14 spin-polarized electrons on Haldane's sphere at 2l = 39 with V₃ repulsion

N = 14 spin-polarized electrons share the 40 orbitals of one Landau level on a sphere, a finite shell with l = 39/2. That is the value 2l = 3 N − 3 of Laughlin's ν = 1/3 state. With n_m the number of pairs of angular momentum 2l − m (m odd), and Haldane's pseudopotentials V_m as coefficients,
H = n₃.
Bound the ground-state energy E.

Bounds are rounded outwards (lower ones down, upper ones up). Gaps come from the printed numbers.

The 20 numbers n_m ≥ 0 sum to 91. Spread evenly over the pair states they give 8.52, the mean energy of all 2.3×10¹⁰ states. The occupations 1100000000000011111001111100000000000011 of the L_z orbitals give E ≤ 3.78. An unrestricted determinant (0.3 s) gives E ≤ 3.18. Gaps to the best upper bound are given as shares of the 5.34 gained below that mean.

Minimizing ⟨H⟩ over mean n_m, under conditions that every state obeys, bounds E from below. The rank-k density multipole has the square G_k = 14 + 2 Σ R_k(m) n_m ≥ 0, where the 6j symbol in R_k(m) = 40(−1)^m{39/2 39/2 39−m; 39/2 39/2 k} makes it a polynomial in x = (39 − m)(40 − m)/799.5 − 1: R₁ = x, R₂ = (1599 x² + 2 x − 533)/1064.
The G_k with k ≤ 20 leave the bound at the trivial 0. So does the full linear program, which leaves a gap of 60%.

For cubic O, O†O + OO† has no three-body part, so it constrains the n_m too. Its positivity for O = a†a†a† (T1: 54 blocks up to 7×7, 70 ms) leaves the bound as it is. Adding O = a†a†a (T2: 58 blocks up to 20×20, 0.5 s) leaves the bound as it is. In all, 0.00 ≤ E ≤ 3.18. The lower bound doesn't even rule out a zero-energy state.

The mean n_m for m ≤ 19 at each optimum, and the structure factor from all the unrounded n_m (uncertified):
m | x | spread evenly | linear program | best trial
1 | 0.85 | 8.98 | 9.10 | 8.39
3 | 0.67 | 8.52 | 0 | 3.17
5 | 0.49 | 8.05 | 5.49 | 6.02
7 | 0.32 | 7.58 | 19.96 | 8.42
9 | 0.16 | 7.12 | 10.13 | 9.97
11 | 0.02 | 6.65 | 8.50 | 10.22
13 | −0.12 | 6.18 | 0.22 | 8.62
15 | −0.25 | 5.72 | 0 | 6.86
17 | −0.37 | 5.25 | 7.26 | 5.25
19 | −0.47 | 4.78 | 0 | 3.63
G_k/14 for k = 1, …, 12, linear program: 0, 0.68, 0, 0.53, 3.22, 0, 0, 0, 0, 1.85, 0.21, 1.02.
Best trial: 0.07, 0.14, 0.31, 2.15, 0.57, 0.48, 0.50, 0.53, 0.59, 0.66, 0.72, 0.81.

Adding ⟨H⟩ ≤ 3.18 and extremizing each quantity proves that every ground state has 3.33 ≤ ⟨n₁⟩ ≤ 11.82, 1.30 ≤ ⟨G₄⟩ ≤ 42.04 and G₁ ≤ 23.5. As L(L + 1) = 399.75 G₁, its angular momentum is L ≤ 96, out of a possible 182.